Casimir bounds for Mn₁₁ as a pair of 5-rings joined through a linking site

All 11 sites are Mn²⁺ (s = 5/2). H = Σ J Sᵢ·Sⱼ over 12 bonds (model values, cm⁻¹):
J = 4 on 3–4, 8–9
J = 3 on 1–11, 6–11
J = 1 on 1–2, 1–5, 2–3, 4–5, 6–7, 6–10, 7–8, 9–10
Bound E₀, the lowest of its 3.6×10⁸ energies, by splitting H into solvable pieces.

Bounds are rounded outwards (lower ones down, upper ones up). Gaps, the slack and its shares come from the printed numbers.

If H is a sum of pieces, E₀ is at least the sum of their lowest eigenvalues. S(A) sums the spins on the sites A, so S(A)² = Σ s(s+1) + 2Σ Sᵢ·Sⱼ. Two such spins of sizes a and b, coupled to c (written a ⊗ b → c), have S(A)·S(B) = [c(c+1) − a(a+1) − b(b+1)]/2. Images are under the 8 symmetries generated by (7 10)(8 9), (2 5)(3 4) and (1 6)(2 7)(3 8)(4 9)(5 10).

Minimizing each bond, E₀ ≥ −8×(5/2)×(5/2 + 1) − 2×3×(5/2)×(5/2 + 1) − 2×4×(5/2)×(5/2 + 1) = −192.5. That would need S₁·S(2,5,11) = −3×8.75 = −26.25, below its minimum −21.25.

A star is a site with some of its neighbours. A linear program shares the couplings among stars:
  S₁·S(2,5,11) ≥ −(5/2)×(15/2 + 1) = −21.25; likewise S₆·S(7,10,11)
  S₃·S(2,4) ≥ −(5/2)×(5 + 1) = −15; likewise S₄·S(3,5), S₈·S(7,9) and S₉·S(8,10)
  2 S₁₁·S(1,6) ≥ −2×(5/2)×(5 + 1) = −30
  2 S₃·S₄ ≥ −2×(5/2)×(5/2 + 1) = −17.5; likewise S₈·S₉
Pairs in several pieces get their full J: 2 + 1 = 3 on 1–11; 2 + 2×1 = 4 on 3–4 (and pairs equivalent by symmetry). So E₀ ≥ −2×21.25 − 4×15 − 30 − 2×17.5 = −167.5.

S(A)², S(B)² and S(A)·S(B) commute, so mixed pieces are solvable too, bonded or not:
  −(4/25) S₂·S(1,4,5,11) + (13/200) S(1,4,5,11)² is least at 5/2 ⊗ 3 → 11/2: −(4/25)×(15/2) + (13/200)×12 = −21/50 [4 images]
  −(13/100) S(2,3)·S(1,5,11) + (9/100) S(2,3)² + (7/200) S(1,5,11)² is least at 0 ⊗ 1/2 → 1/2: −(13/100)×0 + (9/100)×0 + (7/200)×(3/4) = 21/800 [4 images]
  (4/5) S₁·S(2,5,11) + (29/200) S(2,5,11)² is least at 5/2 ⊗ 13/2 → 4: (4/5)×(−75/4) + (29/200)×(195/4) = −1269/160 [2 images]
  −(1/5) S₁₁·S(1,2,5) + (29/200) S(1,2,5)² is least at 5/2 ⊗ 3/2 → 4: −(1/5)×(15/4) + (29/200)×(15/4) = −33/160 [2 images]
  (69/100) S₃·S(2,4) + (29/200) S(2,4)² is least at 5/2 ⊗ 5 → 5/2: (69/100)×(−15) + (29/200)×30 = −6 [4 images]
  2 S₁₁·S(1,6) ≥ −2×(5/2)×(5 + 1) = −30
  (131/50) S₃·S₄ ≥ −(131/50)×(5/2)×(5/2 + 1) = −917/40; likewise S₈·S₉
Pairs in several pieces get their full J: 4/5 + 29/100 + 13/100 + 7/100 − 13/100 − 4/25 = 1 on 1–2; 13/100 − 13/100 = 0 on 1–3, 3–11; 2 + 4/5 + 2×13/100 + 2×7/100 − 1/5 = 3 on 1–11; 69/100 + 9/50 + 13/100 = 1 on 2–3; 29/100 − 13/100 − 4/25 = 0 on 2–4; 2×29/100 − 2×13/100 − 2×4/25 = 0 on 2–5; 29/100 + 13/100 + 7/100 − 13/100 − 4/25 − 1/5 = 0 on 2–11; 131/50 + 2×69/100 = 4 on 3–4 (and pairs equivalent by symmetry). Subtract the squares' s(s+1) terms, (127/25)×(35/4) = 889/20. So E₀ ≥ −4×21/50 + 4×21/800 − 2×1269/160 − 2×33/160 − 4×6 − 30 − 2×917/40 − 889/20 = −3243/20.

Any state's mean energy bounds E₀ from above. A collinear state with 2, 4, 7, 9, 11 down frustrates 1–5, 6–10 and gives −2×25 − 2×18.75 − 6×6.25 + 2×6.25 = −112.5. In a coupled state Sᵢ acts as gᵢS(A) (projection theorem), with g = 1 at first. Joining A to B adds the energy K times the product S(A)·S(B), where K = Σ J gᵢgⱼ over the bonds between them:
  Align S(1,6) to 5: g = 1/2.
  Align S(2,4) to 5: g = 1/2.
  Align S(7,9) to 5: g = 1/2.
  S(7,9) with S₈, 5 ⊗ 5/2 → 5/2: product (8.75 − 30 − 8.75)/2 = −15, K = 1×(1/2) + 4×(1/2) = 2.5, energy −37.5; g scales by (30 − 15)/8.75 = 12/7 and −5/7.
  S(1,6) with S₁₁, 5 ⊗ 5/2 → 5/2: product (8.75 − 30 − 8.75)/2 = −15, K = 2×3×(1/2) = 3, energy −45; g scales by (30 − 15)/8.75 = 12/7 and −5/7.
  S(2,4) with S₃, 5 ⊗ 5/2 → 5/2: product (8.75 − 30 − 8.75)/2 = −15, K = 1×(1/2) + 4×(1/2) = 2.5, energy −37.5; g scales by (30 − 15)/8.75 = 12/7 and −5/7.
  S(7,8,9) with S₁₀, 5/2 ⊗ 5/2 → 2: product (6 − 8.75 − 8.75)/2 = −5.75, K = 1×(6/7) = 6/7, energy −69/14; g scales by 1/2 and 1/2.
  S(2,3,4) with S₅, 5/2 ⊗ 5/2 → 2: product (6 − 8.75 − 8.75)/2 = −5.75, K = 1×(6/7) = 6/7, energy −69/14; g scales by 1/2 and 1/2.
  S(2,3,4,5) with S(7,8,9,10), 2 ⊗ 2 → 4: product (20 − 6 − 6)/2 = 4, K = 0, energy 0; g scales by 1/2 and 1/2.
  S(1,6,11) with S(2,3,4,5,7,8,9,10), 5/2 ⊗ 4 → 3/2: product (3.75 − 8.75 − 20)/2 = −12.5, K = 2×1×(3/14)×(6/7) + 2×1×(1/4)×(6/7) = 39/49, energy −975/98.
So E₀ ≤ −2×37.5 − 45 − 2×69/14 − 975/98 = −13701/98, with S = 3/2.

method | certified E₀ | relative gap to −148.07
12 bonds | ≥ −192.50 | 30%
+ 17 stars | ≥ −167.50 | 13%
19 pieces as above | ≥ −162.15 | 9.5%
best mixed pieces found on pairs, ≤ 6 connected sites, stars or bicliques (<0.1 s) | ≥ −161.44 | 9.0%
SDP, ⟨O†O⟩ ≥ 0 for O linear in the spins (15 moments, <0.1 s) | ≥ −173.05 | 17%
SDP, O quadratic (298 moments, 0.3 s) | ≥ −148.99 | 0.62%
collinear | ≤ −112.50 | 24%
coupled | ≤ −139.80 | 5.6%
matrix-product state (80 multiplets kept, S = 7/2, 4 s) | ≤ −148.07 | 0

Uncertified ⟨Sᵢ·Sⱼ⟩, averaged over images, in the matrix-product state (coupled state in brackets): −4.76 (−2.49) on 1–2, −7.36 (−7.50) on 1–11, −5.34 (−6.21) on 2–3, −7.94 (−7.50) on 3–4. The last split's slack, −148.07 + 162.15 = 14.08, divides among its pieces by how far their means in that state (from unrounded correlations) exceed their minima:
piece | mean | minimum | share with images
2.62 S₃·S₄ | −20.8 | −22.925 | 30%
−0.13 S(2,3)·S(1,5,11) + 0.09 S(2,3)² + 0.035 S(1,5,11)² | 0.63 | 21/800 | 17%
−0.16 S₂·S(1,4,5,11) + 0.065 S(1,4,5,11)² | 0.13 | −0.42 | 16%
0.69 S₃·S(2,4) + 0.145 S(2,4)² | −5.51 | −6 | 14%
−0.2 S₁₁·S(1,2,5) + 0.145 S(1,2,5)² | 0.77 | −33/160 | 14%
0.8 S₁·S(2,5,11) + 0.145 S(2,5,11)² | −7.57 | −1269/160 | 5%
2 S₁₁·S(1,6) | −29.43 | −30 | 4%